Two atoms in a one-dimensional trap with a point barrier

Atoms A and B of masses 4 and 3 move on a continuous line, each in a harmonic trap with ħ = ω = 1, at whose centre sits a fixed point barrier C. Pairs repel by gδ(x − x′), with g(AB) = 1, g(AC) = 3 and g(BC) = 1. E is the third level of even parity.

Bounds are rounded outwards (lower ones down, upper ones up). Gaps come from the printed numbers.

In mass-scaled coordinates this is a plane oscillator, where a pair of reduced mass μ makes a δ line of strength γ = g√μ: 1√(12/7) = 1.3093 for AB, 3√4 = 6.0000 for AC and 1√3 = 1.7321 for BC. Each ordering fills a wedge of angle φ, with cos²φ = (12/7) × 4/4² = 3/7 (49.11°) for BAC, cos²φ = (12/7) × 3/3² = 4/7 (40.89°) for ABC and φ = 90° for ACB. Free levels are 1, 3, 3, 3, 5, 5, 5, 5, …, and hard cores on all three pairs give 3 + 180°/90.00° in ACB, so 3 ≤ E ≤ 5.

In the free states with (2, 0), (1, 1) and (0, 2) quanta along and across AB, √π V = 1.3093 × [[1, 0, 0], [0, 0, 0], [0, 0, 1/2]] + 6.0000 × [[17/49, 0.1000, 18/49], [0.1000, 36/49, 0.2499], [18/49, 0.2499, 41/98]] + 1.7321 × [[41/98, −0.2499, 18/49], [−0.2499, 36/49, −0.1000], [18/49, −0.1000, 17/49]] ≈ [[4.116, 0.167, 2.840], [0.167, 5.681, 1.326], [2.840, 1.326, 3.766]], with eigenvalues 0.937, 5.192 and 7.434, so first order estimates 3 + 5.192/√π = 5.929, beyond even the hard-core value.

Weinstein weakens each line by letting it act on only n Hermite modes. With G their free resolvent, each negative eigenvalue of 1/γ + G(ε) is a level lifted above ε. Take ε = 3.38 and the mode exp(−x²/2), which leaves 2.88 for the motion across. On one line G = Γ(−1.19)/2Γ(−0.69) = −0.6088. Between lines √π G = Σⱼ C(2j, j) 4⁻ʲ cos²ʲφ/(2j + 1 − ε):
AB and AC: −1/2.38 − (3/14)/0.38 + (27/392)/1.62 + (135/5488)/3.62 + 0.00922/5.62 + …, so the whole series gives G = −0.5261
AB and BC: −1/2.38 − (2/7)/0.38 + (6/49)/1.62 + (20/343)/3.62 + (10/343)/5.62 + …, so G = −0.6046
AC and BC: −1/2.38, so G = −0.2371.
On AB, AC and BC, 1/γ + G = [[0.7638 − 0.6088, −0.5261, −0.6046], [−0.5261, 0.1667 − 0.6088, −0.2371], [−0.6046, −0.2371, 0.5774 − 0.6088]], with eigenvalues −1.04, −0.017 and 0.736. Of four free levels under 3.38, two can stay, so E ≥ 3.38. At 3.43, [[0.252, −0.483, −0.549], [−0.483, −0.345, −0.232], [−0.549, −0.232, 0.065]] lifts one of four, too few.

Rayleigh–Ritz with polynomials in each wedge's polar coordinates gives upper bounds. Gaps are relative to the shift from 3, about 1.25.
n | trial functions | lower | upper | gap | time
1 | hard cores | 3.38 | 5.00 | 130% | 0.12 s
2 | 19 | 4.18 | 4.39 | 17% | 0.14 s
4 | 61 | 4.24615 | 4.24665 | 0.040% | 0.17 s
8 | 127 | 4.246471 | 4.246521 | 0.0040% | 0.26 s
16 | 271 | 4.246507 | 4.246521 | 0.0011% | 0.55 s
32 | 433 | 4.2465164 | 4.2465203 | 0.00031% | 1.4 s
So 4.2465164 ≤ E ≤ 4.2465203. Eight modes give 4.220 without AB (whose trial ⟨V⟩ is 0.003), 3.615 without AC (whose trial ⟨V⟩ is 0.181) and 3.874 without BC (whose trial ⟨V⟩ is 0.276).

The same methods enclose the other low levels of this symmetry.
level | free | bounds (lower at n = 8) | all cores hard
lowest | 1 | [2.5832, 2.5846] | 1 + 180°/90.00° ≈ 3.000 in ACB
second | 3 | [3.53603, 3.53622] | 1 + 180°/49.11° ≈ 4.665 in BAC
fourth | 3 | [4.4936, 4.4975] | 1 + 360°/90.00° ≈ 5.000 in ACB
fifth | 5 | [5.024796, 5.024798] | 1 + 180°/40.89° ≈ 5.402 in ABC
sixth | 5 | [5.46544, 5.46591] | 3 + 180°/49.11° ≈ 6.665 in BAC

Scaling all couplings:
g(AB), g(AC), g(BC) | lower at n = 16 | upper
0.1, 0.3, 0.1 | 3.2726559 | 3.2726630
0.5, 1.5, 0.5 | 3.9152101 | 3.9152117
2, 6, 2 | 4.541357 | 4.541392
10, 30, 10 | 4.930641 | 4.930740